Two-dimensional H in a trap and in an electric field of 0.5, odd in x: a lower bound from the local energy, built term by term

An electron moves in the xz plane at distance r from a nucleus of charge 1 fixed at the origin. A harmonic trap of frequency 0.8 is centred on the origin. An electric field of 0.5 is parallel to z. E is the lowest level that is odd in x. In atomic units
  H = −∇²/2 + V, with V = −1/r + z/2 + 8r²/25.
A large variational calculation gives E ≈ 0.61598 (computed). The task is to prove a lower bound without a basis set.

The configurations are |z| ≤ r. The lowest state is unique and has no nodes beyond those that its symmetry forces, so it is χ times a function of r and z, where χ = x. As ∇²χ = 0, ∇²(χf) = χΔf, where Δf = ∇²f + 2∇χ·∇f/χ. Then
  |∇r|² = 1, |∇z|² = 1, ∇r·∇z = z/r, Δr = 3/r, Δz = 0.

The local energy of φ = χ exp(−S) is
  W = Hφ/φ = V + ΔS/2 − |∇S|²/2.
For any state ψ of this form, integration by parts gives ⟨ψ|H − W|ψ⟩ = ∫|∇ψ − ψ∇φ/φ|²/2 ≥ 0, so E ≥ inf W (Barta's inequality). Here S must be finite inside the region. It may have cusps, but no kink across a line, which would add a delta function to W. W is concave in the coefficients of S, so optimizing them is a convex problem with one constraint for each configuration, and only a few constraints are active. Adding a multiple of f to S changes W at the rate Δf/2 − ∇S·∇f. It can raise the best bound by at most its coefficient times the sum of these rates, weighted by the active constraints' Lagrange multipliers. Limits are for ε → 0⁺. Where W diverges, the constraint is that its leading coefficient is not negative, and the rates are those of that coefficient. The rates use the printed coefficients. Multipliers and optimized values are only computed. The multipliers add up to 1, apart from those where W diverges, and negligible ones are left out. “Proved” means that W ≥ the bound, with its denominators cleared, was verified rigorously for all configurations by Bernstein subdivision. Proved bounds are rounded down, and the gaps and their percentages come from the bounds and E as printed.

Start with S = αr + βz, for which
  W = (3α − 2)/(2r) − α²/2 − β²/2 − αβz/r + z/2 + 8r²/25.
With β = 0.44 and α = 1.4, E ≥ 0.22 is proved, which leaves a gap of 0.40 to the computed E.
At the optimum, the active constraints are:
  (1) r = 1.5, z = −1.5 (along −z): W = −α²/2 + αβ − β²/2 + α − 209/300, multiplier 0.66
  (2) r = 0.95, z = 0.95 (along +z): W = −α²/2 − αβ − β²/2 + 30α/19 − 27439/95000, multiplier 0.34
Constraint (1) lies on r = ℓ, z = −ℓ for some ℓ, where
  W = (3α − 2)/(2ℓ) − (α − β)²/2 − ℓ/2 + 8ℓ²/25.

Each new term comes from a scan of simple ones, with constants sized from the variational wave function. Every candidate in turn is added, with all the coefficients roughly optimized, and one is picked by how much of the gap it closes, with a penalty for a long Δf. The other candidates shown are sampled afterwards, favouring those that gain, but leaving out any that beat it or nearly tie. Pairs of the candidates shown are tried too, though some may be skipped. A pair is kept only if it looks clearly better than those tried that include the term picked and have no tiny coefficient. The search also tries dropping a term that it added earlier, or changing any constant in it. These tries are reported only when they are adopted.

Round 1. About 55 candidates are tried for a term γf, including these:
  f = z/(0.5 + r)², Δf = 6z/(0.5 + r)⁴ − 10z/(r(0.5 + r)³).
  f = r², Δf = 8.
  f = ln(5 + r), Δf = 3/(r(5 + r)) − 1/(5 + r)².
  f = 1/(3 + r + z), Δf = −3/(r(3 + r + z)²) + 4/(3 + r + z)³ + 4z/(r(3 + r + z)³).
With all the coefficients optimized again:
  f | rates at (1), (2) | weighted sum | best γ | bound
  z/(0.5 + r)² | 0.22, −0.72 | −0.10 | −0.10 | 0.24
  r² | 1.1, 0.50 | 0.90 | 0.29 | 0.50
  ln(5 + r) | −0.0057, −0.058 | −0.023 | −18 | 0.46
  1/(3 + r + z) | −0.11, 0.12 | −0.032 | −1.1 | 0.27
Keep r², so that S = αr + βz + γr².
With γ = 0.29, β = 0.46 and α = 0.68, E ≥ 0.496 is proved, which leaves a gap of 0.12.
At the optimum, the active constraints are:
  (1) r = 2.07, z = −2.07 (along −z): multiplier 0.52
  (2) r = 0.66, z = 0.66 (along +z): multiplier 0.48
Constraint (2) lies on r = ℓ, z = ℓ for some ℓ, where
  W = (3α − 2)/(2ℓ) + 4γ + ℓ/2 + 8ℓ²/25 − (α + β + 2γℓ)²/2.

Round 2. About 55 candidates are tried for a term δf, including these:
  f = z/(1 + r²), Δf = 8r²z/(1 + r²)³ − 12z/(1 + r²)².
  f = z/(5 + r)², Δf = 6z/(5 + r)⁴ − 10z/(r(5 + r)³).
  f = 1/(2 + r − z), Δf = −3/(r(2 + r − z)²) + 4/(2 + r − z)³ − 4z/(r(2 + r − z)³).
  f = z²/(1 + r²), Δf = 2/(1 + r²) − 16z²/(1 + r²)² + 8r²z²/(1 + r²)³.
  f = z²/(1 + r)², Δf = 2/(1 + r)² − 14z²/(r(1 + r)³) + 6z²/(1 + r)⁴.
  f = rz, Δf = 5z/r.
With all the coefficients optimized again:
  f | rates at (1), (2) | weighted sum | best δ | bound
  z/(1 + r²) | 0.037, −1.9 | −0.89 | −0.15 | 0.552
  z/(5 + r)² | 0.023, −0.062 | −0.018 | −5.2 | 0.547
  1/(2 + r − z) | 0.073, −0.57 | −0.24 | −0.86 | 0.588
  z²/(1 + r²) | −0.75, −1.7 | −1.2 | −0.062 | 0.554
  z²/(1 + r)² | −0.45, −0.91 | −0.67 | −0.11 | 0.560
  rz | 3.4, 0.49 | 2.0 | 0.038 | 0.541
Keep 1/(2 + r − z), so that S = αr + βz + γr² + δ/(2 + r − z).
With δ = −0.9, γ = 0.34, β = 0.531 and α = 0.464, E ≥ 0.586 is proved, which leaves a gap of 0.030.
At the optimum, the active constraints are:
  (1) r = 1.29, z = −0.05 (at 92° to +z): multiplier 0.76
  (2) r = 2.14, z = −2.14 (along −z): multiplier 0.2
  (3) r = 0.17, z = −0.17 (along −z): multiplier 0.04

Round 3. About 50 candidates are tried for a term ηf, including these:
  f = z³/(5 + r)³, Δf = 6z/(5 + r)³ − 27z³/(r(5 + r)⁴) + 12z³/(5 + r)⁵.
  f = ln(1 + r²), Δf = 8/(1 + r²) − 4r²/(1 + r²)².
  f = ln(0.5 + r), Δf = 3/(r(0.5 + r)) − 1/(0.5 + r)².
  f = z³/(5 + r)², Δf = 6z/(5 + r)² − 18z³/(r(5 + r)³) + 6z³/(5 + r)⁴.
  f = ln(0.3 + r + z), Δf = 3/(r(0.3 + r + z)) − 2/(0.3 + r + z)² − 2z/(r(0.3 + r + z)²).
  f = z³/r², Δf = 6z/r² − 12z³/r⁴.
  f = 1/(5 + r − z), Δf = −3/(r(5 + r − z)²) + 4/(5 + r − z)³ − 4z/(r(5 + r − z)³).
With all the coefficients optimized again:
  f | rates at (1), (2), (3) | weighted sum | best η | bound
  z³/(5 + r)³ | −0.00061, 0.041, −0.0029 | 0.0076 | 0.37 | 0.5901
  ln(1 + r²) | −0.33, −0.68, 3.7 | −0.24 | −0.031 | 0.5934
  ln(0.5 + r) | −0.291, −0.349, 11.5 | 0.17 | 0.051 | 0.5929
  z³/(5 + r)² | −0.0039, 0.29, −0.016 | 0.054 | 0.053 | 0.5901
  ln(0.3 + r + z) | −0.82, 2.3, 29 | 1.0 | 0.0070 | 0.5916
  z³/r² | −0.092, 2.8, 18 | 1.2 | 0.0034 | 0.5900
  1/(5 + r − z) | 0.00433, 0.0302, −0.257 | −0.00095 | −0.69 | 0.5884
Some of their pairs, including the one that looked best, as ηf + ζg:
  f | g | best η, ζ | bound
  z³/(5 + r)³ | ln(0.3 + r + z) | 0.31, 0.0066 | 0.5925
  ln(1 + r²) | 1/(5 + r − z) | −0.054, −3.0 | 0.5989
  ln(0.5 + r) | z³/r² | 0.068, 0.0091 | 0.5964
  ln(0.5 + r) | 1/(5 + r − z) | 0.21, −6.9 | 0.6015
Keep ln(0.5 + r) and 1/(5 + r − z), so that S = αr + βz + γr² + δ/(2 + r − z) + η ln(0.5 + r) + ζ/(5 + r − z).
With ζ = −7, η = 0.2, δ = 0.23, γ = 0.384, β = 0.6 and α = 0.161, E ≥ 0.6009 is proved, which leaves a gap of 0.015.
At the optimum, the active constraints are:
  (1) r = 1.77, z = −0.73 (at 114° to +z): multiplier 0.667
  (2) r = 0.64, z = 0 (at 90° to +z): multiplier 0.33
  (3) r = 0.4, z = 0.4 (along +z): multiplier 0.003

Round 4. The term 1/(2 + r − z) now adds little, as the others alone can reach 0.6014.
Drop it, so that S = αr + βz + γr² + η ln(0.5 + r) + ζ/(5 + r − z).
With ζ = −5.2, η = 0.16, γ = 0.375, β = 0.58 and α = 0.231, E ≥ 0.6007 is proved, which leaves a gap of 0.015.
At the optimum, the active constraints are:
  (1) r = 1.77, z = −0.73 (at 114° to +z): multiplier 0.66
  (2) r = 0.64, z = 0.02 (at 88° to +z): multiplier 0.34

Round 5. About 45 candidates are tried for a term δf, including these:
  f = z³/(0.5 + r)², Δf = 6z/(0.5 + r)² − 18z³/(r(0.5 + r)³) + 6z³/(0.5 + r)⁴.
  f = z³/(0.5 + r), Δf = 6z/(0.5 + r) − 9z³/(r(0.5 + r)²) + 2z³/(0.5 + r)³.
  f = z/(5 + r)².
  f = 1/(0.5 + r − z), Δf = −3/(r(0.5 + r − z)²) + 4/(0.5 + r − z)³ − 4z/(r(0.5 + r − z)³).
  f = z²/r, Δf = 2/r − 5z²/r³.
  f = z/(2 + r²), Δf = 8r²z/(2 + r²)³ − 12z/(2 + r²)².
  f = 1/(2 + r − z).
With all the coefficients optimized again:
  f | rates at (1), (2) | weighted sum | best δ | bound
  z³/(0.5 + r)² | −0.33, 0.046 | −0.20 | −0.0071 | 0.6024
  z³/(0.5 + r) | −0.76, 0.052 | −0.48 | −0.0017 | 0.6020
  z/(5 + r)² | 0.0033, −0.015 | −0.0029 | −3.8 | 0.6102
  1/(0.5 + r − z) | 0.20, −0.025 | 0.12 | 0.0033 | 0.6018
  z²/r | 0.40, 1.5 | 0.77 | 0.0093 | 0.6078
  z/(2 + r²) | −0.0072, −0.20 | −0.073 | −0.14 | 0.6099
  1/(2 + r − z) | 0.0752, −0.149 | −0.0010 | no gain (meaning under about 1% of what is left to gain)
Keep z/(5 + r)², so that S = αr + βz + γr² + η ln(0.5 + r) + ζ/(5 + r − z) + δz/(5 + r)².
With δ = −3.8, ζ = −2.3, η = 0.2, γ = 0.372, β = 0.622 and α = 0.292, E ≥ 0.61 is proved, which leaves a gap of 0.0060.
At the optimum, the active constraints are:
  (1) r = 1.82, z = 0.06 (at 88° to +z): multiplier 0.38
  (2) r = 0.64, z = −0.02 (at 92° to +z): multiplier 0.32
  (3) r = 1.66, z = −1.66 (along −z): multiplier 0.3

Round 6. Try other constants in the term ln(0.5 + r), written as ln(k + r):
  k = 0.1: 0.6069
  k = 0.2: 0.6080
  k = 1: 0.6120
Keep k = 1, so that S = αr + βz + γr² + η ln(1 + r) + ζ/(5 + r − z) + δz/(5 + r)².
With δ = −3.7, ζ = −2.3, η = 0.44, γ = 0.383, β = 0.62 and α = 0.182, E ≥ 0.6118 is proved, which leaves a gap of 0.0042.
At the optimum, the active constraints are:
  (1) r = 1.89, z = 0.07 (at 88° to +z): multiplier 0.34
  (2) r = 0.67, z = −0.01 (at 91° to +z): multiplier 0.35
  (3) r = 1.63, z = −1.63 (along −z): multiplier 0.31

Round 7. About 40 candidates are tried for a term κf, including these:
  f = z²/r.
  f = ln(0.5 + r − z), Δf = 3/(r(0.5 + r − z)) − 2/(0.5 + r − z)² + 2z/(r(0.5 + r − z)²).
  f = z/(1 + r), Δf = 2z/(1 + r)³ − 5z/(r(1 + r)²).
  f = z³/(1 + r)², Δf = 6z/(1 + r)² − 18z³/(r(1 + r)³) + 6z³/(1 + r)⁴.
With all the coefficients optimized again:
  f | rates at (1), (2), (3) | weighted sum | best κ | bound
  z²/r | 0.49, 1.5, −2.0 | 0.072 | 0.0026 | 0.6122
  ln(0.5 + r − z) | −0.39, 0.66, −0.48 | −0.050 | −0.0038 | 0.6122
  z/(1 + r) | −0.19, −0.24, 0.43 | −0.015 | −0.044 | 0.6125
  z³/(1 + r)² | 0.024, −0.011, 1.1 | 0.35 | 0.0044 | 0.6130
Keep z³/(1 + r)², so that S = αr + βz + γr² + η ln(1 + r) + ζ/(5 + r − z) + δz/(5 + r)² + κz³/(1 + r)².
With κ = 0.004, δ = −4.1, ζ = −1.87, η = 0.45, γ = 0.383, β = 0.6197 and α = 0.1882, E ≥ 0.6129 is proved, which leaves a gap of 0.0031.
At the optimum, the active constraints are:
  (1) r = 1.61, z = −1.09 (at 133° to +z): multiplier 0.56
  (2) r = 0.64, z = 0.04 (at 86° to +z): multiplier 0.3
  (3) r = 2.14, z = 0.82 (at 67° to +z): multiplier 0.14

Round 8. About 40 candidates are tried for a term νf, including these:
  f = ln(5 + r² − z²), Δf = 6/(5 + r² − z²) − 4r²/(5 + r² − z²)² + 4z²/(5 + r² − z²)².
  f = z/(1 + r²).
  f = rz.
  f = 1/(1 + r + z), Δf = −3/(r(1 + r + z)²) + 4/(1 + r + z)³ + 4z/(r(1 + r + z)³).
  f = z³/r².
With all the coefficients optimized again:
  f | rates at (1), (2), (3) | weighted sum | best ν | bound
  ln(5 + r² − z²) | −0.034, 0.29, −0.60 | −0.016 | −0.011 | 0.61316
  z/(1 + r²) | 0.083, −0.42, −0.049 | −0.086 | −0.013 | 0.61363
  rz | 0.62, −0.20, −3.6 | −0.22 | −0.0084 | 0.61396
  1/(1 + r + z) | 0.073, 0.16, 0.22 | 0.12 | 0.0027 | 0.61328
  z³/r² | −0.084, 0.29, 0.069 | 0.050 | no gain
Keep rz, so that S = αr + βz + γr² + η ln(1 + r) + ζ/(5 + r − z) + δz/(5 + r)² + κz³/(1 + r)² + νrz.
With ν = −0.008, κ = 0.004, δ = −5.16, ζ = −1.67, η = 0.44, γ = 0.3805, β = 0.6527 and α = 0.2036, E ≥ 0.6138 is proved, which leaves a gap of 0.0022.

In all, S = 0.2036r + 0.6527z + 0.3805r² + 0.44 ln(1 + r) − 1.67/(5 + r − z) − 5.16z/(5 + r)² + 0.004z³/(1 + r)² − 0.008rz
gives E ≥ 0.6138. The gap is 0.55% of the first one. Optimized, all the terms give 0.6140, and leaving out one that was added earlier would give:
  without r²: 0.449
  without ln(1 + r): 0.586
  without 1/(5 + r − z): 0.5970
  without z/(5 + r)²: 0.6065
  without z³/(1 + r)²: 0.6129